Proving Temple's hypothesis for ¹A₁g, ³T₁u and ¹T₁u in two electrons on six charges 1/2 (regular octahedron, R = 3 bohr)

Two electrons move in the continuum around fixed point charges: X(1) and X(2) are the poles of a regular octahedron with every edge R, and X(3), X(4), X(5) and X(6) go round its equator, where R = 3. In atomic units Ĥ = h₁ + h₂ + 1/r₁₂, with h = −∇²/2 − (1/2)/r_X(1) − (1/2)/r_X(2) − (1/2)/r_X(3) − (1/2)/r_X(4) − (1/2)/r_X(5) − (1/2)/r_X(6). Energies omit the Coulomb energy among the centres, 12·(1/4)/3 + 3·(1/4)/4.243 ≈ 1.177. The point group is Oh, with X(1) at (0, 2.12, 0) and the others placed by symmetry. In each of the sectors ¹A₁g (totally symmetric), ³T₁u (transforming like z) and ¹T₁u, the levels are E₀ ≤ E₁ ≤ …, with each multiplet counted once. How much repulsion must a bound on E₁ keep for Temple's inequality to bound E₀?

Bounds are rounded outwards (lower ones and ρ down, upper ones up). Gaps and widths come from the printed numbers, and the gaps are rounded up.

For a normalized ψ of K symmetrized correlated Gaussians, λ = ⟨Ĥ⟩ is an upper bound and r = (Ĥ − λ)ψ is the residual. If λ < ρ ≤ E₁, then (Ĥ − E₀)(Ĥ − ρ) ≥ 0, which gives Temple's E₀ ≥ λ − ‖r‖²/(ρ − λ). Even with half its kinetic energy, h is certified to stay above −1.23. So with T the electrons' kinetic energy and any s > 0, Ĥ + c ≥ (T + s)/2 for c = 2.46 + s/2. Dividing the product by Ĥ + c discounts the residual's short wavelengths, and gives the weighted bound E₀ ≥ λ − μ(ρ + c)/(ρ − λ) for a certified μ ≥ 2⟨r|(T + s)⁻¹|r⟩. Both norms are rounded up far enough to cover the rounding of λ.

The states of h below −0.212 are counted by the eigenvalues above 1 of its Birman–Schwinger kernel. Expanding that in 1710 Sturmians, with a bound on the rest, shows that eigenvalue number 30 is at most 0.932, so there are only 29: 3×a₁g + 4×t₁u + 2×eg + 2×t₂g + t₂u + a₂u. Gaussian orbitals |i⟩ approximate those, and a₁g + eg + t₂g more, marked °, allow for correlation. Bounds on their residuals prove h ≥ Σ eᵢ|i⟩⟨i| − 0.212(1 − P), where P projects on all 35. These are the main ones used below, with their radius about the centre of charge and their e:

orbital | √⟨r²⟩ | e
1a₁g | 2.21 | −1.0615
1t₁u | 2.92 | −0.7584
1eg | 3.73 | −0.5186
2a₁g | 4.61 | −0.5061
2t₁u | 6.1 | −0.3767
3a₁g | 8.1 | −0.2895
3t₁u | 6.2 | −0.2855
4t₁u | 10 | −0.2260
4a₁g° | 5.9 | −0.1502

Without repulsion a configuration has its bare energy, the sum of its e. A state with an electron outside P is only known to lie above −1.0615 − 0.212 = −1.2735, a ceiling on every bound from these orbitals. Bazley's projection restores part of the repulsion: by Cauchy–Schwarz, 1/r₁₂ is at least the operator that is (Q r₁₂ Q)⁻¹ on a set Q of configurations and 0 elsewhere, so that replacement lowers every level. A bound is set either by an eigenvalue of the matrix inside Q or by something left outside. Q starts from the lowest two configurations. Each later step adds the lowest one outside if that holds the bound down, and otherwise the one that gains most at that step. The first few give a certificate: with their bare energies D on a diagonal and a rounded matrix M ≥ Q r₁₂ Q, completing squares in D + M⁻¹ − x leaves as many negative ones as there are eigenvalues below x. That is done with the exact M⁻¹ and shown rounded, without terms under 0.0005, and rounding M and x can leave it a little below the table's row for the same configurations. The conclusions use each table's last row, and not these short certificates. Each table also shows how far below λ the two bounds on E₀ fall with that ρ, rounded up.

¹A₁g has 4·5/2 (a₁g⊗a₁g) + 4·5/2 (t₁u⊗t₁u) + 3·4/2 (eg⊗eg) + 3·4/2 (t₂g⊗t₂g) + 1·2/2 (t₂u⊗t₂u) + 1·2/2 (a₂u⊗a₂u) = 34 configurations. With K = 32 (50 s), λ = −1.7422365, ‖r‖² = 0.00394, s = 0.5, c = 2.71 and μ = 7.92×10⁻⁶.

added to Q | its bare energy | ρ set by | ρ | ρ − λ | Temple gap | weighted gap
nothing |  | 1a₁g 2a₁g | −1.568 | 0.1742365 | 0.0227 | 0.0000520
(1a₁g)² | −1.0615 − 1.0615 = −2.1230 | 1a₁g 2a₁g | −1.568 | 0.1742365 | 0.0227 | 0.0000520
1a₁g 2a₁g | −1.0615 − 0.5061 = −1.5676 | (1t₁u)² | −1.517 | 0.2252365 | 0.0175 | 0.0000420
(1t₁u)² | −0.7584 − 0.7584 = −1.5168 | 1a₁g 3a₁g | −1.351 | 0.3912365 | 0.0101 | 0.0000276
1a₁g 3a₁g | −1.0615 − 0.2895 = −1.3510 | Q's matrix | −1.339 | 0.4032365 | 0.00978 | 0.0000270
1t₁u 2t₁u | −0.7584 − 0.3767 = −1.1351 | Q's matrix | −1.334 | 0.4082365 | 0.00966 | 0.0000267
1a₁g 4a₁g° | −1.0615 − 0.1502 = −1.2117 | Q's matrix | −1.332 | 0.4102365 | 0.00961 | 0.0000267
all 34 |  | Q's matrix | −1.328 | 0.4142365 | 0.00952 | 0.0000265

Dropping the repulsion already gives ρ > λ. For the first three, with x = −1.339:

rows of M | rows of M⁻¹, to four decimals | diagonal of D + M⁻¹ − x
2.89  −0.75  −0.83 | 0.3812  0.0503  0.0769 | −0.4028
−0.75  4.67  0.66 | 0.0503  0.2264  −0.0292 | −0.0022
−0.83  0.66  3.68 | 0.0769  −0.0292  0.2943 | 0.1165

The quadratic form is about −0.403(v₁ − 0.125v₂ − 0.191v₃)² + 0.131(v₃ − 0.150v₂)² + 0.0011v₂². Outside Q nothing is below 1a₁g 3a₁g at −1.3510, so E₁ ≥ −1.351.

³T₁u has 4·4 (a₁g⊗t₁u) + 4·3 (t₁u⊗eg) + 4·3 (t₁u⊗t₂g) + 3·1 (eg⊗t₂u) + 3·1 (t₂g⊗t₂u) + 3·1 (t₂g⊗a₂u) = 49 configurations. With K = 64 (68 s), λ = −1.5442892, ‖r‖² = 0.00293, s = 0.5, c = 2.71 and μ = 6.88×10⁻⁶.

added to Q | its bare energy | ρ set by | ρ | ρ − λ | Temple gap | weighted gap
nothing |  | 1a₁g 2t₁u | −1.439 | 0.1052892 | 0.0279 | 0.0000831
1a₁g 1t₁u | −1.0615 − 0.7584 = −1.8199 | 1a₁g 2t₁u | −1.439 | 0.1052892 | 0.0279 | 0.0000831
1a₁g 2t₁u | −1.0615 − 0.3767 = −1.4382 | 1a₁g 3t₁u | −1.347 | 0.1972892 | 0.0149 | 0.0000476
1a₁g 3t₁u | −1.0615 − 0.2855 = −1.3470 | 1a₁g 4t₁u | −1.288 | 0.2562892 | 0.0115 | 0.0000382
1a₁g 4t₁u | −1.0615 − 0.2260 = −1.2875 | 1t₁u 1eg | −1.277 | 0.2672892 | 0.0110 | 0.0000369
1t₁u 1eg | −0.7584 − 0.5186 = −1.2770 | ceiling | −1.274 | 0.2702892 | 0.0109 | 0.0000366

Dropping the repulsion already gives ρ > λ. For the first three, with x = −1.27:

rows of M | rows of M⁻¹, to four decimals | diagonal of D + M⁻¹ − x
3.88  −0.60  0.04 | 0.2617  0.0259  −0.0012 | −0.2882
−0.60  6.07  −0.11 | 0.0259  0.1674  0.0028 | −0.0008
0.04  −0.11  6.20 | −0.0012  0.0028  0.1613 | 0.0843

The quadratic form is about −0.288(v₁ − 0.090v₂ + 0.004v₃)² + 0.0844(v₃ + 0.032v₂)² + 0.0014v₂². Outside Q nothing is below 1a₁g 4t₁u at −1.2875, so E₁ ≥ −1.2875.

¹T₁u has 4·4 (a₁g⊗t₁u) + 4·3 (t₁u⊗eg) + 4·3 (t₁u⊗t₂g) + 3·1 (eg⊗t₂u) + 3·1 (t₂g⊗t₂u) + 3·1 (t₂g⊗a₂u) = 49 configurations. With K = 64 (65 s), λ = −1.450889, ‖r‖² = 0.00421, s = 0.5, c = 2.71 and μ = 1.44×10⁻⁵.

added to Q | its bare energy | ρ set by | ρ | ρ − λ | Temple gap | weighted gap
nothing |  | 1a₁g 2t₁u | −1.439 | 0.011889 | 0.355 | 0.001540
1a₁g 1t₁u | −1.0615 − 0.7584 = −1.8199 | 1a₁g 2t₁u | −1.439 | 0.011889 | 0.355 | 0.001540
1a₁g 2t₁u | −1.0615 − 0.3767 = −1.4382 | 1a₁g 3t₁u | −1.347 | 0.103889 | 0.0406 | 0.000189
1a₁g 3t₁u | −1.0615 − 0.2855 = −1.3470 | 1a₁g 4t₁u | −1.288 | 0.162889 | 0.0259 | 0.000126
1a₁g 4t₁u | −1.0615 − 0.2260 = −1.2875 | 1t₁u 1eg | −1.277 | 0.173889 | 0.0243 | 0.000119
1t₁u 1eg | −0.7584 − 0.5186 = −1.2770 | ceiling | −1.274 | 0.176889 | 0.0239 | 0.000117

Dropping the repulsion already gives ρ > λ. For the first three, with x = −1.259:

rows of M | rows of M⁻¹, to four decimals | diagonal of D + M⁻¹ − x
2.93  −0.74  0.07 | 0.3523  0.0432  −0.0032 | −0.2086
−0.74  6.03  −0.11 | 0.0432  0.1712  0.0026 | −0.0080
0.07  −0.11  6.18 | −0.0032  0.0026  0.1619 | 0.0739

The quadratic form is about −0.209(v₁ − 0.207v₂ + 0.015v₃)² + 0.0739(v₃ + 0.026v₂)² + 0.0009v₂². Outside Q nothing is below 1a₁g 4t₁u at −1.2875, so E₁ ≥ −1.2875.

Below, E₀ is enclosed by λ and the smallest gap. Separate Ritz calculations bound E₁ from above. The width of E₀'s enclosure is given relative to the ionization energy (the ion's ground energy, from a separate trial function, less this level's upper bound: −1.061 + 1.742 = 0.681 for ¹A₁g, −1.061 + 1.544 = 0.483 for ³T₁u, −1.061 + 1.450 = 0.389 for ¹T₁u).

sector | leading configurations of E₀ → E₁ (uncertified) | E₀ | width | E₁ | E₁ − E₀
¹A₁g | (1a₁g)² (91%) → 1a₁g 2a₁g (73%) | [−1.7422630, −1.7422365] | 0.0039% | [−1.328, −1.319] | [0.414, 0.424]
³T₁u | 1a₁g 1t₁u (96%) → not identified | [−1.5443258, −1.5442892] | 0.0076% | [−1.274, −1.262] | [0.270, 0.283]
¹T₁u | 1a₁g 1t₁u (85%) → not identified | [−1.451006, −1.450889] | 0.030% | [−1.274, −1.249] | [0.176, 0.203]

The second Ritz value of ψ's Gaussians, −1.300 in ¹A₁g and −1.254 in ³T₁u, is above E₁ and would be a false ρ. The lowest triplet is ³T₁u, as the same methods give ³A₁g ≥ −1.3543, ³Eg ≥ −1.3291, ³T₂g ≥ −1.2870 and at least −1.2735 in every other sector.